Replacing the long-range repulsion in a 10-dot piece of the triangular lattice by a short-range lower bound

The dots, with one orbital each, lie on a triangular grid:

 1   2   3
   4   5   6   7
         8   9  10

The 17 nearest-neighbour bonds are 1–2–3, 4–5–6–7, 8–9–10, 1–4, 2–4, 2–5, 3–5, 3–6, 5–8, 6–8, 6–9, 7–9 and 7–10. The Hamiltonian is H = −t Σ hᵢⱼ + U Σ nᵢ↑nᵢ↓ + Σ Vᵢⱼnᵢnⱼ, where hᵢⱼ = Σσ (c†ᵢσ cⱼσ + h.c.) hops along a bond. Here t = 1 and U = 12, so energies are in units of t. The last sum has each pair of dots once. At r spacings apart, Vᵢⱼ is 4/r rounded to 0.01.

E₀ is the lowest energy of this finite extended Hubbard model with three electrons. How much of the repulsion can a short-range model keep, while staying below it as an operator?

Bounds are rounded outwards (lower ones down, upper ones up), and the uniform repulsion W is rounded down. Errors come from the printed numbers.

Up to one-body terms the repulsion is ½Σᵢⱼ Vᵢⱼnᵢnⱼ, with Vᵢᵢ = U. Its rows for inequivalent dots are:
dot 1: 12.00, 4.00, 2.00, 4.00, 2.31, 1.51, 1.11, 1.51, 1.15, 0.92
dot 2: 4.00, 12.00, 4.00, 4.00, 4.00, 2.31, 1.51, 2.00, 1.51, 1.15
dot 3: 2.00, 4.00, 12.00, 2.31, 4.00, 4.00, 2.31, 2.31, 2.00, 1.51
dot 4: 4.00, 4.00, 2.31, 12.00, 4.00, 2.00, 1.33, 2.31, 1.51, 1.11
dot 5: 2.31, 4.00, 4.00, 4.00, 12.00, 4.00, 2.00, 4.00, 2.31, 1.51

Put xᵢ = nᵢ − ρᵢ, with ρ = (0.4, 0.31, 0.21, 0.3, 0.28, 0.28, 0.3, 0.21, 0.31, 0.4) rounded from the symmetry-averaged density of H's numerical ground state, so that Σxᵢ = 0; all eigenvalues below are on such neutral vectors. If V − W is positive semidefinite on them, dropping ½x·(V − W)x can only lower the energy. This is Onsager's argument, and it leaves the repulsion W and a one-body potential. The simpler model's ground state, tried in the full H, also gives an upper bound. A uniform on-site W can be as large as V's least eigenvalue, 6.460, whose charge pattern is (0.23, −0.34, 0.18, −0.20, 0.51, −0.51, 0.20, −0.18, 0.34, −0.23). With W = 6.46, the dropped term's mean in H's numerical ground state is spread over V's eigenvectors as follows.

eigenvalue v | ⟨x²⟩ along it | ½(v − 6.46)⟨x²⟩
6.460 | 0.3011 | 0.000
6.812 | 0.2547 | 0.045
7.221 | 0.2770 | 0.105
7.350 | 0.3138 | 0.140
8.252 | 0.2654 | 0.238
8.597 | 0.3090 | 0.330
10.415 | 0.1943 | 0.384
12.031 | 0.1394 | 0.388
17.237 | 0.0668 | 0.360

A small semidefinite program then chooses, for each of three ranges, a W that is positive semidefinite on neutral vectors and makes that mean nearly least, and V − W ⪰ 0 is checked exactly after rounding. The table has one entry of each symmetry class where some W isn't 0.

dot or pair | V | W on-site | W up to one bond | W up to two bonds
1 | 12.00 | 7.23 | 10.05 | 11.06
2 | 12.00 | 6.56 | 9.78 | 10.40
3 | 12.00 | 7.46 | 8.86 | 9.80
4 | 12.00 | 7.64 | 9.29 | 10.53
5 | 12.00 | 5.31 | 8.29 | 9.79
1–2 | 4.00 | 0 | 2.18 | 2.84
1–4 | 4.00 | 0 | 1.92 | 2.90
2–3 | 4.00 | 0 | 1.59 | 2.14
2–4 | 4.00 | 0 | 1.80 | 2.58
2–5 | 4.00 | 0 | 1.30 | 2.14
3–5 | 4.00 | 0 | 0.98 | 1.82
3–6 | 4.00 | 0 | 1.13 | 1.82
4–5 | 4.00 | 0 | 1.09 | 2.21
5–6 | 4.00 | 0 | 1.06 | 1.81
1–3 | 2.00 | 0 | 0 | 0.49
1–5 | 2.31 | 0 | 0 | 0.80
2–6 | 2.31 | 0 | 0 | 0.45
2–8 | 2.00 | 0 | 0 | 0.15
3–4 | 2.31 | 0 | 0 | 0.53
3–7 | 2.31 | 0 | 0 | 0.51
3–8 | 2.31 | 0 | 0 | 0.13
4–6 | 2.00 | 0 | 0 | 0.21

Each interacting model's energy is certified by Cholesky factorization in every spin sector, in about 0.01 s. The best determinant found gives −1.582, which is 0.446 above the last row's upper bound. Errors are measured from that bound, as shares of this correlation energy.

W | largest eigenvalue of V − W | dropped term's mean in H's state | Σ⟨nᵢ↑nᵢ↓⟩ in the simpler model | E₀ ≥ | E₀ ≤ | lower bound's error
none (Hartree) | 17.24 | 8.843 | 0.20 | −11.790 | −0.355 | 2189%
uniform on-site | 10.78 | 1.990 | 0.05 | −4.203 | −1.784 | 488%
on-site | 10.27 | 1.604 | 0.06 | −3.826 | −1.765 | 403%
up to one bond | 3.39 | 0.434 | 0.03 | −2.471 | −2.018 | 99%
up to two bonds | 0.21 | 0.076 | 0.03 | −2.105 | −2.027 | 17%
all of V | 0.00 | 0.000 | 0.03 | −2.029 | −2.028 | –

Cutting V off in the fluctuations x, while keeping the one-body potential, isn't safe. Taking U alone or U and the bonds' Vᵢⱼ as W leaves least eigenvalues of −5.54 and −5.55 in V − W, and gives energies of about 1.661 and −1.887, both above E₀.